Bounds from closed walks for the Hubbard model on the tetragonal lattice of chains at n = 1

Spin-½ electrons move on an infinite three-dimensional lattice. The bond vectors, in the lattice basis, are of two types:
  α (chains): (1,0,0), with t = 1
  β (between chains): (0,1,0), (0,0,1), with t = 0.5
Each site has six bonds.

  H = −Σ_bonds t T_ij + Σ_sites U d_i,

with T_ij = Σ_σ (c†_iσ c_jσ + h.c.), n_i = n_i↑ + n_i↓ and d_i = n_i↑ n_i↓. Here U = 16. There is n = 1 electron per site, and e is the ground-state energy per site. What do closed walks prove about e and ⟨d⟩?

Bounds are rounded outwards (lower ones down, upper ones up). Gaps come from the printed bounds, as does the percentage after “at least”, which is rounded down.

The Langer–Mattis bound. The lattice is bipartite, so averaging over particle–hole conjugation makes every ⟨n_iσ⟩ = ½. Then b_iσ = (2n_i,−σ − 1)c_iσ has {b, b†} = 1 and ⟨{c, b†}⟩ = 0, so c and b obey Pauli's principle as two orbitals would. Since d = (c†b + b†c)/4 + n_σ/2, H is quadratic in them apart from U/4 per site, and a level ε of the hopping matrix gives the block [[ε, 2], [2, 0]] for each spin. Filling the negative levels gives
  e ≥ 4 − avg √(ε² + 16),
where avg is the mean over that matrix's spectrum. The Fermi sea in a staggered magnetic field ±Δ has ⟨d_i⟩ = ¼ − m_i², m_i being its staggered shift of ⟨n_i↑⟩. With |U|m² ≥ 2Δm − Δ²/|U|,
  e ≤ 4 + Δ²/16 − avg √(ε² + Δ²).

The band is ε = −2 cos k₁ − cos k₂ − cos k₃. Let w count the walks of j steps to each site, weighted by the product of their t. Then Σw², averaged over the start, is M_2j = avg ε^2j.
  From the origin, by j:
    1: 1 on (−1,0,0), (1,0,0); 0.5 on (0,−1,0), (0,0,−1), (0,0,1), (0,1,0). Σw² = 3.
    2: 3 on (0,0,0); 1 on (−2,0,0), (−1,−1,0), (−1,0,−1), (−1,0,1), (−1,1,0), (1,−1,0), (1,0,−1), (1,0,1), (1,1,0), (2,0,0); 0.5 on (0,−1,−1), (0,−1,1), (0,1,−1), (0,1,1); 0.25 on (0,−2,0), (0,0,−2), (0,0,2), (0,2,0). Σw² = 20.25.
    3: 6 on (−1,0,0), (1,0,0); 4.125 on 4 sites; 1.5 on 16 sites; 1 on (−3,0,0), (3,0,0); 0.75 on 8 sites; 0.375 on 8 sites; 0.125 on 4 sites. Σw² = 183.75.
    4: 20.25 on (0,0,0); 10.5 on 8 sites; 10 on (−2,0,0), (2,0,0); 7.5 on 4 sites; 4 on 4 sites; 3 on 8 sites; 2 on 8 sites; 1.5 on 24 sites; 1 on (−4,0,0), (4,0,0); 0.5 on 8 sites; 0.375 on 4 sites; 0.25 on 8 sites; 0.0625 on 4 sites. Σw² ≈ 1944.1.
    5: 51.25 on (−1,0,0), (1,0,0); 40.625 on 4 sites; 22.5 on 8 sites; 21.25 on 8 sites; 15 on (−3,0,0), (3,0,0); 12.5 on 8 sites; 9.0625 on 8 sites; 5 on 8 sites; 3.75 on 16 sites; 3.28125 on 4 sites; 2.5 on 16 sites; 1.875 on 8 sites; 1.25 on 24 sites; 1 on (−5,0,0), (5,0,0); 0.3125 on 16 sites; 0.15625 on 8 sites; 0.03125 on 4 sites. Σw² ≈ 22512.
Carried on to j = 6, this gives M_2 = 3, M_4 = 20.25, M_6 = 183.75, M_8 ≈ 1944.1, M_10 ≈ 22512 and M_12 ≈ 276260. Numbers marked ≈ are rounded from exact fractions, which the later steps use.

In x = ε², the square root has negative even derivatives and positive odd ones. So Gauss's quadrature overestimates its mean, and Radau's, with an extra node at x = 0, underestimates it.
  One Gauss node, at M_2: e ≥ 4 − √(3 + 16) ≥ −0.3589.
  One Radau node, at M_4/M_2 = 6.75 with weight M_2²/M_4 = 4/9, and Δ = 7.8: 4 + 3.8025 − (5/9) × 7.8 − (4/9)√(6.75 + 60.84) gives e ≤ −0.1847.
More nodes are zeros of the orthogonal polynomials P_(j+1) = εP_j − a_j P_(j−1), with a_j = 3, 3.75, 251/60, 60569/15060, ≈3.8626, ≈4.1227. An equation with ≈ has rounded coefficients, and the nodes solve the exact one. Each sum is of weight × square root, and its bound is certified from unrounded values.
  Gauss, to M_6: 60x² − 656x + 753 = 0 at 1.30320 and 9.63013; 0.79623 × 4.15971 + 0.20377 × 5.06262 ≈ 4.34370, so e ≥ −0.3437.
  Radau, to M_8, Δ = 7.8: 4016x² − 60060x + 159425 = 0 at 3.45057 and 11.50461; 0.37992 × 7.80000 + 0.51325 × 8.01814 + 0.10683 × 8.50556 ≈ 7.98734, so e ≤ −0.1848.
  Gauss, to M_10: x³ − 18.818x² + 81.929x − 48.476 ≈ 0 at 0.70006, 5.47866 and 12.63907; 0.61597 × 4.08657 + 0.31912 × 4.63451 + 0.06491 × 5.35155 ≈ 4.34354, so e ≥ −0.3436.
  Radau, to M_12, Δ = 7.8: x³ − 22.941x² + 143.58x − 212.14 ≈ 0 at 2.14210, 7.38076 and 13.41766; 0.29311 × 7.80000 + 0.47166 × 7.93613 + 0.19325 × 8.25959 + 0.04198 × 8.61729 ≈ 7.98733, so e ≤ −0.1848.
Walks of 16, 24 or 32 steps give −0.3436 ≤ e ≤ −0.1848, in 0.1 s. By Radau's rule the lower formula is at most −0.3435.

Anderson's bound instead spreads one cell of H − μN over equivalent terms of an operator h on the sites 011 101 110 111 112 211, numbered from 1, and takes its lowest level over all particle numbers. Sites are named by position, so 100 is the site at (1,0,0). The best weights, at μ = 7.71, round to
  h = −(T_14 + T_46)/2 − (T_24 + T_34 + T_45)/3 + 1.79(d_1 + d_6)/2 + 0.49(d_2 + d_3 + d_5)/3 + 13.72 d_4 − 0.8(n_1 + n_6)/2 − 0.1(n_2 + n_3 + n_5)/3 − 6.81 n_4.
With 0, 1, 2, … electrons the lowest levels are about 0.00, −6.93, −7.58, −7.92, −8.00, −8.027, −8.053, −7.93, −7.81, −7.63, −7.20, −6.45, 0.58. The proved minimum gives e ≥ −8.0534 + 7.71 = −0.3434.
Below, U varies, and the best bounds' gap is relative to |upper bound|.
U | Langer–Mattis | cluster | upper bound | gap
4 | −0.8504 | −1.0817 | −0.6321 | 35%
8 | −0.5824 | −0.6915 | −0.3556 | 64%
16 | −0.3436 | −0.3434 | −0.1848 | 86%
32 | −0.1829 | −0.1532 | −0.0934 | 64%
64 | −0.0932 | −0.0706 | −0.0467 | 51%
The cluster is better at U = 16, 32 and 64. At large U the two formulas tend to −6/|U| and −3/|U|.

At U = 16, a matrix-product state of bond dimension 120 on independent rods improves the upper bound to −0.1876, so at least 1% of the gap between the two 32-step bounds lies on the upper side. Thus −0.3434 ≤ e ≤ −0.1876. The lower bound comes from the cluster, as worked above. Since e is concave in U with slope ⟨d⟩, the chord to U = 64 gives ⟨d⟩ ≥ (−0.0706 + 0.1876)/48 ≥ 0.002, and that to U = 8 gives ⟨d⟩ ≤ (−0.1876 + 0.5824)/8 ≤ 0.050. Uncertified, the lower formula's slope is 0.018, and the best trial state has 0.011.